The spectral gap from a supersymmetric partner

(a) On the line let W = −3e^(−2x) − e^(−x) + 3 and H₋ = −d²/dx² + W² − W′. Its gap Δ is the slowest relaxation rate of the diffusion dX = −2W(X)dt + √2·dB. Bound Δ.
(b) As in (a), with W = −3e^(−2x) − e^(−x) + 6.

Bounds are rounded outwards (lower ones down, upper ones up). Percentages come from the rounded numbers as printed.

(a) With Q = d/dx + W, H₋ = Q†Q annihilates the normalizable exp(−∫W). QQ† has the same spectrum without that zero, so Δ is the lowest level of H = QQ† = −d²/dx² + V, with V = W² + W′. Put y = e^(−x) > 0, so that y′ = −y and V = 9y⁴ + 6y³ − 11y² − 5y + 9.

The Bakry–Émery bound Δ ≥ inf 2W′ says nothing, as 2W′ = 12y² + 2y gets down to 0.

For real w(x), integrating ‖ψ′ + wψ‖² by parts gives H = A†A + U, with A = d/dx + w and U = V + w′ − w². As A†A ≥ 0, Δ ≥ inf U, and a number lies under U if the difference can be written with no negative term.

With w = ay², U = (9 − a²)y⁴ + 6y³ − (2a + 11)y² − 5y + 9, and inf U is largest near a = −2.12. For w = −2y²,
  w′ = 4y² and w² = 4y⁴
  U = 5y⁴ + 6y³ − 7y² − 5y + 9
  U − 85/16 = 5y⁴ + 6y³ − 7y² − 5y + 59/16 = (y − 2/3)²(5y² + 38y/3 + 25/9) + (44/9)(y − 17/24)² ≥ 0
so Δ ≥ 85/16 > 5.312.

With w = by² + a, U = (9 − b²)y⁴ + 6y³ − (2ab + 2b + 11)y² − 5y + 9 − a², and inf U is largest near a = 0.833 and b = −3.00. For w = 1 − 3y²,
  w′ = 6y² and w² = 9y⁴ − 6y² + 1
  U = 6y³ + y² − 5y + 8
  U − 259/40 = 6y³ + y² − 5y + 61/40 = 6y(y − 1/2)² + 7(y − 13/28)² + 9/560 ≥ 0
so Δ ≥ 259/40 = 6.475.

No orthogonality is needed for an upper bound on the partner. Take ψ = φ = y² e^(−9y/2), so that ψ′/φ = 9y/2 − 2. Averaging over the normalized φ², ⟨yⁿ⁺¹⟩/⟨yⁿ⟩ = (n + 4)/9, so ⟨y⟩ = 4/9, ⟨y²⟩ = 20/81, ⟨y³⟩ = 40/243 and ⟨y⁴⟩ = 280/2187. Then
  kinetic = ⟨81y²/4 − 18y + 4⟩ = 5 − 8 + 4 = 1
  potential = ⟨9y⁴ + 6y³ − 11y² − 5y + 9⟩ = 280/243 + 80/81 − 220/81 − 20/9 + 9 = 1507/243
and Δ ≤ 1 + 1507/243 = 1750/243 < 7.202.

So 6.475 ≤ Δ ≤ 7.202, a gap of 10% of Δ itself. Numerically (uncertified) Δ ≈ 7.1447. On the same scale the lower bounds 5.312 and 6.475 miss it by 26% and 9.4%, and the upper by 0.80%.

(b) Put y = e^(−x) > 0, so that y′ = −y and V = 9y⁴ + 6y³ − 29y² − 11y + 36.

The Bakry–Émery bound Δ ≥ inf 2W′ says nothing, as 2W′ = 12y² + 2y gets down to 0.

With w = ay², U = (9 − a²)y⁴ + 6y³ − (2a + 29)y² − 11y + 36, and inf U is largest near a = −0.766. For w = −y²,
  w′ = 2y² and w² = y⁴
  U = 8y⁴ + 6y³ − 27y² − 11y + 36
  U − 53/5 = 8y⁴ + 6y³ − 27y² − 11y + 127/5 = y(y − 9/8)²(8y + 24) + (135/8)(y − 331/270)² + 167/4320 ≥ 0
so Δ ≥ 53/5 = 10.6.

With w = by² + a, U = (9 − b²)y⁴ + 6y³ − (2ab + 2b + 29)y² − 11y + 36 − a², and inf U is largest near a = 3.18 and b = −3.00. For w = 3 − 3y²,
  w′ = 6y² and w² = 9y⁴ − 18y² + 9
  U = 6y³ − 5y² − 11y + 27
  U − 101/6 = 6y³ − 5y² − 11y + 61/6 = (y − 11/10)²(6y + 293/80) + (363/80)(y − 371/330)² ≥ 0
so Δ ≥ 101/6 > 16.83.

Take ψ = φ = y^(15/2) e^(−15y/2), so that ψ′/φ = 15y/2 − 15/2. Averaging over the normalized φ², ⟨yⁿ⁺¹⟩/⟨yⁿ⟩ = (n + 15)/15, so ⟨y⟩ = 1, ⟨y²⟩ = 16/15, ⟨y³⟩ = 272/225 and ⟨y⁴⟩ = 544/375. Then
  kinetic = ⟨225y²/4 − 225y/2 + 225/4⟩ = 60 − 225/2 + 225/4 = 15/4
  potential = ⟨9y⁴ + 6y³ − 29y² − 11y + 36⟩ = 1632/125 + 544/75 − 464/15 − 11 + 36 = 1797/125
and Δ ≤ 15/4 + 1797/125 = 9063/500 < 18.13.

So 16.83 ≤ Δ ≤ 18.13, a gap of 7.2% of Δ itself. Numerically (uncertified) Δ ≈ 18.038. On the same scale the lower bounds 10.60 and 16.83 miss it by 41% and 6.7%, and the upper by 0.51%.